Lowest level of a decomino with repulsive, free and hard walls

A B · ·
C D E F
G H I J

In the union of these 10 unit squares, a particle has the energy ∫|∇ψ|² + ∮αψ², so that ∂ψ/∂n + αψ = 0 on the boundary. Here α = ∞ (hard, ψ = 0) along the top of AB; α = 0 (free, or Neumann) along the top of EF; and α = 1 on every other wall. Bound the lowest eigenvalue λ, in the continuum. Also bound s = ∫ψ² over the walls with α = 1, for the normalized ground state.

Bounds are rounded outwards (lower ones down, upper ones up). Gaps and the bounds on s come from the printed numbers.

Along a straight run of squares, the energy per unit probability is at least the lowest level of an interval with the same length and end coefficients.

direction | runs | length | α at the ends | level ≥
along x | AB | 2 | 1, 1 | 0.740
along x | CDEF, GHIJ | 4 | 1, 1 | 0.289
along y | ACG, BDH | 3 | 1, ∞ | 0.670
along y | EI, FJ | 2 | 0, 1 | 0.289

No square's two runs are cheaper than E's, so slicing gives λ ≥ 0.578.

From above, try a piecewise bilinear ψ with these corner values:

 0  0  0  ·  ·
 4  8 11 17 10
 6 11 15 15  9
 4  7  9  9  5

Summed over A to J, ∫|∇ψ|² = (256 + 564 + 160 + 148 + 96 + 268 + 154 + 208 + 216 + 304)/6 = 1187/3 and ∫ψ² = (448 + 1092 + 1972 + 4630 + 7608 + 5986 + 1840 + 4072 + 5292 + 3400)/36 = 9085/9. The integral of ψ² is 1391/3 where α = 1. So λ ≤ 7734/9085 ≤ 0.8513.

Hersch's method gives each shared edge its own number p, and adds p∫ψ² over that edge to the energy on one side and −p∫ψ² on the other, which changes nothing in total. Each square then separates into intervals with these Robin coefficients at their ends (α at walls), and λ is at least the lowest square's level. The table gives each interval's two coefficients and its ground state, with rounded constants and coordinates measured within the square, and adds up the exact levels, each rounded down.

square | x ends: ground state | y ends: ground state | level ≥
A | (1, −0.48): sin(0.185x + 0.18) | (−0.738, ∞): sin(0.864(1−y)) | 0.034 + 0.746 = 0.780
B | (0.48, 1): cos(1.13x − 0.40) | (−1.159, ∞): sinh(0.702(1−y)) | 1.271 − 0.493 = 0.778
C | (1, −0.402): sin(0.404x + 0.38) | (0.024, 0.738): cos(0.785y − 0.031) | 0.163 + 0.616 = 0.779
D | (0.402, −0.441): cosh(0.468x + 1.3) | (0.14, 1.159): cos(0.999y − 0.14) | −0.220 + 0.997 = 0.777
E | (0.441, 0.179): cos(0.758x − 0.53) | (0.219, 0): cos(0.452(1−y)) | 0.575 + 0.203 = 0.778
F | (−0.179, 1): cos(0.707x + 0.25) | (0.308, 0): cos(0.528(1−y)) | 0.500 + 0.278 = 0.778
G | (1, −0.459): sin(0.263x + 0.26) | (1, −0.024): cos(0.842y − 0.87) | 0.069 + 0.709 = 0.778
H | (0.459, −0.144): cos(0.474x − 0.77) | (1, −0.14): cos(0.745y − 0.93) | 0.224 + 0.554 = 0.778
I | (0.144, 0.202): cos(0.579x − 0.24) | (1, −0.219): sin(0.666y + 0.59) | 0.335 + 0.443 = 0.778
J | (−0.202, 1): cos(0.684x + 0.29) | (1, −0.308): sin(0.557y + 0.51) | 0.467 + 0.310 = 0.777

Hence λ ≥ 0.777, set by D and J. Subdividing tightens this. Each row below uses the optimal p on its grid for the lower bound, and Rayleigh–Ritz with piecewise biquadratic functions for the upper one. Graded parts grow as 1:3:5:… from both ends.

parts per side | numbers p | functions | lower | upper | gap/upper | time
1 | 13 | 50 | 0.778 | 0.800 | 2.8% | 8 ms
2 equal | 66 | 180 | 0.7871 | 0.7969 | 1.2% | 20 ms
4 graded | 292 | 680 | 0.7924 | 0.7952 | 0.35% | 20 ms
8 graded | 1224 | 2640 | 0.79414 | 0.79486 | 0.091% | 70 ms
16 graded | 5008 | 10400 | 0.79462 | 0.79481 | 0.024% | 0.4 s

If α = 1 is changed to β, the old ground state shows that the new level is at most 0.79481 + (β − 1)s.

β | lower | upper | hence
0.5 | 0.54419 | 0.54438 | s ≤ 0.502
0.9 | 0.75307 | 0.75337 | s ≤ 0.418
1.1 | 0.83259 | 0.83296 | s ≥ 0.377
1.5 | 0.95860 | 0.95910 | s ≥ 0.327

The best biquadratic trial state has s = 0.397, with 49.2% along the bottom of GHIJ, 32.9% along the right of FJ, 12.4% along the left of ACG and 5.5% along the right of B.